When does the logarithmic well first bind in the s wave? Pointwise and averaged bounds

Take H = −∇² − g v(r) (ħ = 1, mass ½) in the continuum in three dimensions, with v(r) = −ln r for r < 1 and v = 0 beyond. Bound states with ℓ = 0 appear at g = g₁, g₂, …. Write the radial function at zero energy as f, and bound g₁ by iterating from f₀ = 1. Compare the start 1 − r⁴/5, and the case of ℓ = 1.

Bounds are rounded outwards (lower ones down, upper ones up), and Temple's parameter ρ is rounded down. Errors and gaps come from the printed numbers.

Let h = Gf be the bounded solution of −h″ − 2h′/r = v f on r ≤ 1 with h′(1) = −h(1), which joins on to the radial function 1/r outside. G has a positive kernel and eigenvalues 1/gⱼ, so g₁ lies between the extremes of f/Gf for any positive f (Collatz–Wielandt). Put fₙ₊₁ = Gfₙ.

v f₀ = −ln(r)
f₁ = 1/4 − 5r²/36 + r² ln(r)/6
f₀/f₁ has its minimum 1/(1/4) = 4 at r = 0, and has its maximum 1/(1/9) = 9 at r = 1.
v f₁ = −ln(r)/4 + 5r² ln(r)/36 − r² ln²(r)/6
f₂ = 7/144 − 5r²/144 + r² ln(r)/24 + 17r⁴/3000 − 13r⁴ ln(r)/900 + r⁴ ln²(r)/120
f₁/f₂ has its minimum (1/4)/(7/144) = 36/7 ≈ 5.1429 at r = 0, and has its maximum (1/9)/(22/1125) = 125/22 ≈ 5.6818 at r = 1. Then f₃ and f₄ are found in the same way, but not written out.

G is symmetric, so aᵢ₊ⱼ = ∫₀¹ r² v fᵢ fⱼ dr depends only on i + j, and each aₖ/aₖ₊₁ is a Rayleigh quotient above g₁.
a₀ = 1/9 ≈ 0.1111111
a₁ = 1/36 − 1/180 − 1/375 = 22/1125 ≈ 0.01955556, a₀/a₁ = 125/22 ≈ 5.681818
a₂ = 7/1296 − 1/720 − 1/1500 + 17/147000 + 13/154350 + 1/48020 = 86699/24310125 ≈ 0.003566374, a₁/a₂ = 475398/86699 ≈ 5.483316
a₃ ≈ 0.0006535264, a₂/a₃ ≈ 5.457123
a₄ ≈ 0.0001198440, a₃/a₄ ≈ 5.453142

Temple's inequality needs a number ρ ≤ g₂. Here Tr G = ∫₀¹ r v dr = 1/4 = 0.25, so g₁ ≤ a₁/a₂ ≤ 5.484 gives g₂ ≥ 1/(1/4 − 1/5.484) ≥ 14.7. With ρ = 14.7, g₁ ≥ (ρaₖ₊₁ − aₖ)/(ρaₖ₊₂ − aₖ₊₁) if the numerator is positive, and k = 0 gives about 0.176356/0.0328701. The row for fₙ gives the extremes of fₙ₋₁/fₙ, and then Temple's lower and Rayleigh's upper bound from the unrounded moments up to a₂ₙ, each pair with its relative gap.

iterate | least ratio | greatest | gap/g₁ | Temple | Rayleigh | gap/g₁
f₁ | 4.00 | 9.00 | 92% | 5.365 | 5.484 | 2.2%
f₂ | 5.14 | 5.69 | 10% | 5.4507 | 5.45315 | 0.045%
f₃ | 5.395 | 5.484 | 1.6% | 5.452348 | 5.452409 | 0.0011%
f₄ | 5.4425 | 5.4572 | 0.27% | 5.4523881 | 5.45238973 | 0.000030%

A validated node count gives 5.452389208 < g₁ < 5.452389209, and g₂ ≈ 33.61. Measured from the middle of that interval, the last step divided the least ratio's error by 5.8 and Rayleigh's by 38. Knowing g₂ ≥ 33.6 would raise Temple's bound at f₂ to 5.452370, and cut its error from 0.031% to 0.00035%.

Starting instead from f₀ = 1 − r⁴/5:
v f₀ = −ln(r) + r⁴ ln(r)/5
f₁ = 11/45 − 5r²/36 + r² ln(r)/6 + 13r⁶/8820 − r⁶ ln(r)/210
f₀/f₁ has its minimum 1/(11/45) = 45/11 ≈ 4.0909 at r = 0, and has its maximum (4/5)/(236/2205) = 441/59 ≈ 7.4746 at r = 1.
v f₁ = −11 ln(r)/45 + 5r² ln(r)/36 − r² ln²(r)/6 − 13r⁶ ln(r)/8820 + r⁶ ln²(r)/210
f₂ = 53359/1128960 − 11r²/324 + 11r² ln(r)/270 + 17r⁴/3000 − 13r⁴ ln(r)/900 + r⁴ ln²(r)/120 − 569r⁸/54867456 + 197r⁸ ln(r)/3810240 − r⁸ ln²(r)/15120
f₁/f₂ has its minimum (11/45)/(53359/1128960) = 275968/53359 ≈ 5.1719 at r = 0, and has its maximum (236/2205)/(254104/13395375) = 358425/63526 ≈ 5.6422 at r = 1.
a₀ = 1/9 − 2/245 + 1/3025 = 137776/1334025 ≈ 0.1032784
a₁ = 11/405 − 1/180 − 1/375 − 11/11025 + 43/119070 + 8/76545 − 1/573300 − 1/1153425 ≈ 0.0184035737, a₀/a₁ ≈ 5.611868
a₂ ≈ 0.00336106320, a₁/a₂ ≈ 5.475521
So a₁/a₂ gives g₁ ≤ 5.476, an error of 0.43% instead of 0.58%, and f₁/f₂ lies between 5.17 and 5.65, a gap of 8.8% instead of 10%.

For ℓ = 1, the radial function is r f, −h″ − 4h′/r = v f with h′(1) = −3h(1), and aᵢ₊ⱼ = ∫₀¹ r⁴ v fᵢ fⱼ dr. From f₀ = 1:
v f₀ = −ln(r)
f₁ = 1/12 − 7r²/100 + r² ln(r)/10
f₀/f₁ has its minimum 1/(1/12) = 12 at r = 0, and has its maximum 1/(1/75) = 75 at r = 1.
v f₁ = −ln(r)/12 + 7r² ln(r)/100 − r² ln²(r)/10
f₂ = 1/225 − 7r²/1200 + r² ln(r)/120 + 251r⁴/137200 − 13r⁴ ln(r)/2450 + r⁴ ln²(r)/280
f₁/f₂ has its minimum (1/12)/(1/225) = 75/4 = 18.75 at r = 0, and has its maximum (1/75)/(34/77175) = 1029/34 ≈ 30.265 at r = 1.
a₀ = 1/25 = 0.04
a₁ = 1/300 − 1/700 − 1/1715 = 34/25725 ≈ 0.001321672, a₀/a₁ = 1029/34 ≈ 30.26471
a₂ = 1/5625 − 1/8400 − 1/20580 + 251/11113200 + 13/893025 + 1/306180 = 23699/468838125 ≈ 0.00005054836, a₁/a₂ = 619650/23699 ≈ 26.14667
a₃ ≈ 2.011109×10⁻⁶, a₂/a₃ ≈ 25.13457
a₄ ≈ 8.101377×10⁻⁸, a₃/a₄ ≈ 24.82429
Tr G² = 7/3600 ≈ 0.0019444 and g₁ ≤ a₁/a₂ ≤ 26.15 allow ρ = 45.5. Temple's quotient at f₂ is about 0.0000409571/(1.67502×10⁻⁶), so the moments give 24.45 ≤ g₁ ≤ 24.83, while f₁/f₂ lies between 18.7 and 30.3. These gaps are 1.5% and 47% of the node count's g₁ ≈ 24.67.